Casimir inequalities for a spin-(½, 1) Heisenberg strip with two sites, one triangle and one square per cell

Each cell n ∈ ℤ has spins aₙ and bₙ of lengths ½ and 1 (ħ = 1), and

H = Σₙ [aₙ·bₙ + bₙ·aₙ₊₂ + aₙ·aₙ₊₁ + bₙ·bₙ₊₂].

Bound the ground-state energy per cell, e, in exact rationals by adding angular momenta.

Bounds and percentage ranges are rounded outwards (lower ends down, upper ends up), but a fraction's decimal after ≈ is rounded to the nearest. The gap and percentages come from the printed bounds.

Averaged over n, let x = ⟨aₙ·bₙ + bₙ·aₙ₊₂⟩/2, y = ⟨aₙ·aₙ₊₁⟩ and z = ⟨bₙ·bₙ₊₂⟩, so that e = 2x + y + z. A block here is two groups of spins, with one coupling inside each and one between them. The pairs in a group of total length A add up to [A(A + 1) − Σs(s + 1)]/2, and groups of lengths A ≥ B have a scalar product in [−B(A + 1), AB]. A block's lowest level, averaged over its images under the lattice's symmetries, is a linear inequality on the means, and a linear program combines these.

Single bonds give x ≥ −1, y ≥ −3/4 and z ≥ −2, so e ≥ −2 − 3/4 − 2 = −19/4 = −4.75.

Blocks of three spins:
- (b₁ + a₃ + b₃)² ≥ 3/4 (spin ½ or more) puts its three pairs' sum at or above (3/4 − 2×2 − 3/4)/2, so 2x + z ≥ −2 (the last optimum had −4).
- a₂·(a₁ + a₃) ≥ −½×(1 + 1), so y ≥ −1/2 (was −3/4).
Then e = (2x + z) + y ≥ −2 − 1/2 = −5/2 = −2.5. An optimal point is x = −1/2, y = −1/2, z = −1. Such blocks of four, five or six gain nothing in x, y and z alone.

Bring in the uncoupled p = ⟨bₙ·aₙ₊₁⟩, q = ⟨aₙ·bₙ₊₁ + bₙ·aₙ₊₃⟩/2 and r = ⟨aₙ·aₙ₊₂⟩, which must cancel in the end:
- With b₁ + a₂ + b₃ + a₄ of length 0, 1, 2 or 3, 4 a₃·(b₁ + a₂ + b₃ + a₄) + b₁·a₂ + b₁·b₃ + b₁·a₄ + a₂·b₃ + a₂·a₄ + b₃·a₄ is at least 0 − 11/4 = −11/4, −4 − 7/4 = −23/4, −6 + 1/4 = −23/4 or −8 + 13/4 = −19/4, so 8x + 8y + z + 2p + 2q + r ≥ −23/4.
- b₃·(b₁ + b₅) ≥ −1×(2 + 1), so z ≥ −3/2.
- With b₁ + b₃ of length 0, 1 or 2, −2 a₂·(b₁ + b₃) + b₁·b₃ is at least 0 − 2 = −2, −1 − 1 = −2 or −2 + 1 = −1, so z − 2p − 2q ≥ −2.
- a₁·a₃ ≤ ½×½, so r ≤ 1/4.
Then e = (1/8)(8x + 8y + z + 2p + 2q + r) + (1/2)(2x + z) + (1/4)z + (1/8)(z − 2p − 2q) − (1/8)r ≥ −23/32 − 1 − 3/8 − 1/4 − 1/32 = −19/8 = −2.375. An optimal point is x = −1/4, y = −3/8, z = −3/2, p = −1/16, q = 5/16, r = 1/4.

All two-group blocks of up to six among nine consecutive spins (ordered a₁, b₁, a₂, …), with 13 unknowns, give e ≥ −2.2553 from 9 inequalities, a separate certificate that is not printed. The uncoupled p, q and r were picked with hindsight, by trying subsets of the means in this program's certificate.

From above, take products of blocks in which two groups at full length are coupled to their least total spin. The projection theorem gives the moments, and a bond between blocks has their product. Periods of 1, 2, 3 and 4 cells were searched.
- Single spins, repeated every four cells: point a₁, b₂, a₃, b₃ up and b₁, a₂, a₄, b₄ down. Then x = (−4×1/2 + 4×1/2)/8 = 0, y = −1/4 and z = −1, so e ≤ −5/4 = −1.25.
- Pairs, repeated every four cells: couple a₁ with a₂ to a singlet, so that ⟨a₁·a₂⟩ = −3/4; likewise a₃ with a₄; couple b₁ with b₃ to a singlet, so that ⟨b₁·b₃⟩ = −2; likewise b₂ with b₄. Then x = 0, y = (−2×3/4 + 2×0)/4 = −3/8 and z = (−2×2 + 2×0)/4 = −1, so e ≤ −11/8 = −1.375.
- Up to four spins, repeated every three cells: couple b₁ with b₃ to a singlet, so that ⟨b₁·b₃⟩ = −2; couple b₂ + a₃ (spin 3/2) with a₂ + a₄ (spin 1) to total spin ½, pointing up, so that, for example, ⟨a₂·b₂⟩ = −5/6, ⟨a₂·a₃⟩ = −5/12, ⟨bᶻ₂⟩ = 5/9, ⟨aᶻ₃⟩ = 5/18 and ⟨aᶻ₂⟩ = −1/6. Then x = (4×0 − 2×5/6)/6 = −5/18, y = (1/36 − 2×5/12)/3 = −29/108 and z = (−2 + 2×0)/3 = −2/3, so e ≤ −161/108 ≈ −1.4907.

Numerically, weighted clusters of 10 spins certify e ≥ −2.134 (0.6 s for the best cluster tried), and a matrix-product state of bond dimension 32 certifies e ≤ −1.935 (1 s). The gap between the rational bounds −2.2553 (from all two-group blocks) and −161/108 is 0.765, about 40% of |e| ≈ 1.935. By the numerical bounds, the rational lower bound's own error is 15 to 42% of that gap.

The matrix-product state has x = −0.154, y = −0.389, z = −1.239, p = 0.101, q = 0.061 and r = 0.169 (uncertified). Its excess over −19/8, which includes its own error, is the sum of each inequality's slack times its multiplier:

inequality | slack | multiplier | product
8x + 8y + z + 2p + 2q + r ≥ −23/4 | 0.660 | 1/8 | 0.083
2x + z ≥ −2 | 0.453 | 1/2 | 0.227
z ≥ −3/2 | 0.261 | 1/4 | 0.065
z − 2p − 2q ≥ −2 | 0.437 | 1/8 | 0.055
r ≤ 1/4 | 0.081 | 1/8 | 0.010

These products, from the rounded means, add up to 0.440.

With coupling J on the z bonds, e = 2x + y + Jz. Keep to coupled pairs. Other blocks then matter too:
- a₃·(b₁ + a₂ + b₃ + a₄) ≥ −½×(3 + 1), so x + y ≥ −1.
- With b₁ + b₃ of length 0, 1 or 2, 4 a₃·(b₁ + b₃) + b₁·b₃ is at least 0 − 2 = −2, −4 − 1 = −5 or −6 + 1 = −5, so 8x + z ≥ −5.
- a₃·(b₁ + a₂ + b₃) ≥ −½×(5/2 + 1), so 2x + y ≥ −7/4.

J | optimal x, y, z | e ≥
0 to 1/8 | −3/4, −1/4, 1 | −7/4 + J
1/8 to 1 | −1/2, −1/2, −1 | −3/2 − J
1 to 4 | −1/4, −1/2, −3/2 | −1 − (3/2)J